A donor in a flat parabolic wire and a perpendicular magnetic field

The confinement has ω_x = 0.25, and B = 0.5 lies along z. In effective atomic units and without spin, H = ½(p + A)² + 0.03125x² − 1/r, with A = (0, ½x). Enclose E, the lowest level with even parity under (x, y) → (−x, −y), in the 2D continuum.

Bounds, including intermediate ones, are rounded outwards (lower ones down, upper ones up). Gaps and percentages come from the printed numbers.

Expanded, H = H₀ − 1/r with H₀ = ½p² + (5/32)x² + ½x p_y. Its normal modes have Ω⁴ − 0.3125Ω² = 0, or Ω = 0 and 0.5590. So its spectrum in the sector starts at E₀ ≈ 0.2795.

By the diamagnetic inequality, 0.4995(p + A)² − 1/r ≥ −2/0.999. The rest of H is at least 0.003, so E ≥ −2.000. Giving 0.095p² to the attraction puts its level n = 1/2 at −2/0.19. Then H₀ − 0.095p² has Ω⁴ − 0.253125Ω² = 0, or Ω = 0 and 0.5031, so it's at least 0.251. Together, E ≥ −10.276. From above, the trial function e^(−λr) with n, m = 1/2, 0 has ⟨H⟩ = 0.5λ² − 2λ + (15/128)/λ², and λ = 2 gives E ≤ −1.970.

To prove E ≥ ε, show that H − ε has no negative eigenvalue. For a share t of the kinetic energy, write H − ε = [t(p² + λ²)/2 − 1/r] + W. The bracket is diagonal in the Sturmians, which are Coulomb functions with the common exponent λ and ⟨1/r⟩ = 1. Its entries are tλn − 1, with n = radial nodes + |m| + ½, so only the first few are negative. If W ≥ 0, then W ≥ WP(PWP)⁻¹PW for any projector P (Aronszajn), and with P on a few Sturmians that leaves a finite matrix. For one function φ, with w = ⟨s, Wφ⟩ on each Sturmian s, the determinant changes sign, so that one negative eigenvalue is lifted, if ⟨φ, Wφ⟩ + Σw²/(tλn − 1) < 0. Sturmians left out of a table have w = 0.

Take t = 0.19, λ = 6 and ε = −3.3. Then H₀ − 0.095p² has Ω⁴ − 0.253125Ω² = 0, or Ω = 0 and 0.5031, so it's at least 0.25155. That is at least ε + tλ²/2 = 0.12, so W ≥ 0. For the single Sturmian φ with n, m = 1/2, 0,
  Wφ = [2.43/r − 14.7 + (5/32)x² + ½x p_y]φ.
The table has each operator's element between s and φ at λ = 1. By scaling, w is their sum with the weights −14.7/6 = −2.45, 0.15625/6³ ≈ 7.2338e-4 and 0.5/6 ≈ 0.083333, plus 2.43 for s = φ.
s (n, m) | overlap | x² | x p_y | w | tλn − 1 | w²/(tλn − 1)
1/2, 0 | 1/2 | 3/8 | 0 | 1.205 | −0.43 | −3.377
3/2, 0 | −1/2 | −9/8 | 0 | 1.224 | 0.71 | 2.110
5/2, 0 | 0 | 9/8 | 0 | 8.138e-4 | 1.85 | 3.6e-7
5/2, 2 | 0 | 5√6/16 | √6/8 | 0.02607 | 1.85 | 3.7e-4
5/2, −2 | 0 | 5√6/16 | −√6/8 | −0.02496 | 1.85 | 3.4e-4
7/2, 0 | 0 | −3/8 | 0 | −2.713e-4 | 2.99 | 2.5e-8
7/2, 2 | 0 | −√30/16 | 0 | −2.476e-4 | 2.99 | 2.1e-8
7/2, −2 | 0 | −√30/16 | 0 | −2.476e-4 | 2.99 | 2.1e-8
The last column and ⟨φ, Wφ⟩ = 1.205 add up to −0.061 < 0. That lifts the bracket's only negative entry, so E ≥ −3.3.

A mixture φ = Σ c·s does better, at t = 0.17, λ = 5 and ε = −2.03. Then H₀ − 0.085p² has Ω⁴ − 0.259375Ω² = 0, or Ω = 0 and 0.50929, so it's at least 0.25464. That covers ε + tλ²/2 = 0.095. With ⟨X⟩ for ⟨s, Xφ⟩ at λ = 5,
  w = ⟨s, Wφ⟩ = 4.15·n·c − 10.47⟨1⟩ + 0.15625⟨x²⟩ + 0.5⟨x p_y⟩.
s (n, m) | c | ⟨1⟩ | ⟨x²⟩ | ⟨x p_y⟩ | w | tλn − 1 | w²/(tλn − 1)
1/2, 0 | 20 | 2.8000 | 0.16200 | 0 | 12.209 | −0.575 | −259.23
3/2, 0 | −8 | −5.0000 | −0.72600 | 0 | 2.4366 | 0.275 | 21.589
5/2, 0 | 3 | 3.4000 | 1.3860 | 0 | −4.2564 | 1.125 | 16.104
5/2, 2 | 0 | 0 | 0.61237 | 2.0821 | 1.1367 | 1.125 | 1.15
5/2, −2 | 0 | 0 | 0.612372 | −2.08207 | −0.94535 | 1.125 | 0.794
7/2, 0 | −1 | −1.6000 | −1.4820 | 0 | 1.9954 | 1.975 | 2.02
7/2, 2 | 0 | 0 | −0.81611 | −1.9170 | −1.0860 | 1.975 | 0.597
7/2, −2 | 0 | 0 | −0.816107 | 1.91703 | 0.83100 | 1.975 | 0.350
9/2, 0 | 0 | 0.40000 | 0.96000 | 0 | −4.0380 | 2.825 | 5.7718
9/2, 2 | 0 | 0 | 0.578697 | 1.18585 | 0.68335 | 2.825 | 0.165
9/2, −2 | 0 | 0 | 0.578697 | −1.18585 | −0.50250 | 2.825 | 0.0894
11/2, 0 | 0 | 0 | −0.36000 | 0 | −0.056250 | 3.675 | 8.61e-4
11/2, 2 | 0 | 0 | −0.23186 | −0.36228 | −0.21737 | 3.675 | 0.0129
11/2, −2 | 0 | 0 | −0.23186 | 0.36228 | 0.14491 | 3.675 | 0.00571
13/2, 0 | 0 | 0 | 0.060000 | 0 | 0.0093750 | 4.525 | 1.94e-5
13/2, 2 | 0 | 0 | 0.040988 | 0 | 0.0064044 | 4.525 | 9.06e-6
13/2, −2 | 0 | 0 | 0.040988 | 0 | 0.0064044 | 4.525 | 9.06e-6
Here Σ cw = 209.9 and the last column sums to −210.6. Their total is negative, so E ≥ −2.03.

Now P takes all Sturmians with n ≤ N. The upper bound is Rayleigh–Ritz's in the same shells, with its own λ, and both are checked in interval arithmetic.
N | functions | λ | t | lower | upper | gap/binding | seconds, given λ
1/2 | 1 | 6 | 0.19 | −3.3 | −1.97 | 0.59 | 0.01
3/2 | 2 | 2.7 | 0.2 | −2.12 | −1.971 | 0.066 | 0.01
5/2 | 5 | 2.1 | 0.2 | −1.9853 | −1.98252 | 0.0012 | 0.01
9/2 | 13 | 2.1 | 0.19 | −1.982822 | −1.9827488 | 3.2e-5 | 0.01
13/2 | 25 | 2.5 | 0.19 | −1.9827577 | −1.9827554 | 1.0e-6 | 0.01
With E₀ ≈ 0.279508497, the binding energy obeys 2.2622638 ≤ E₀ − E ≤ 2.2622662, and relative gaps use its lower end. The earlier lower bounds fall short of the best upper one by 0.76% (diamagnetic inequality), 367% (shared kinetic energy), 58% (one-function projection) and 2.1% (mixture).

Perturbation theory from −2 adds 15/512 at first order, and −9.477e-4 (|m| = 0) and −0.01223 (|m| = 2) at second order. Its total, −1.98388, is below the best lower bound by 0.050% of the binding energy.

The best Ritz function's moments (uncertified), with the first trial's in brackets, are ⟨1/r⟩ ≈ 4.03 (4.00), ⟨x²⟩ ≈ 0.180 (0.188), ⟨y²⟩ ≈ 0.182 (0.188) and ⟨L_z⟩ ≈ 5.50e-4 (0). The weights of abs(m) = 0, 2 and 4 are 0.99681, 0.00316 and 2.6e-5.

Varying B:
B | E₀ | binding at least | at most
0.175 | 0.1526 | 2.1453 | 2.1454
0.35 | 0.2151 | 2.2036 | 2.2037
0.5 | 0.2795 | 2.2622 | 2.2623
0.7 | 0.3717 | 2.3436 | 2.3437

The sector's lowest level of H + gx² is concave in g, and its slope is the mean ⟨x²⟩. So the chords between lower bounds at ±g and E ≤ −1.9827554 enclose that mean.
g | lower at g | lower at −g | mean ≥ | ≤
0.009 | −1.9811420 | −1.9843819 | 0.1792 | 0.1808
0.0009 | −1.9825959 | −1.9829197 | 0.1772 | 0.1826
0.00009 | −1.9827415 | −1.9827739 | 0.154 | 0.206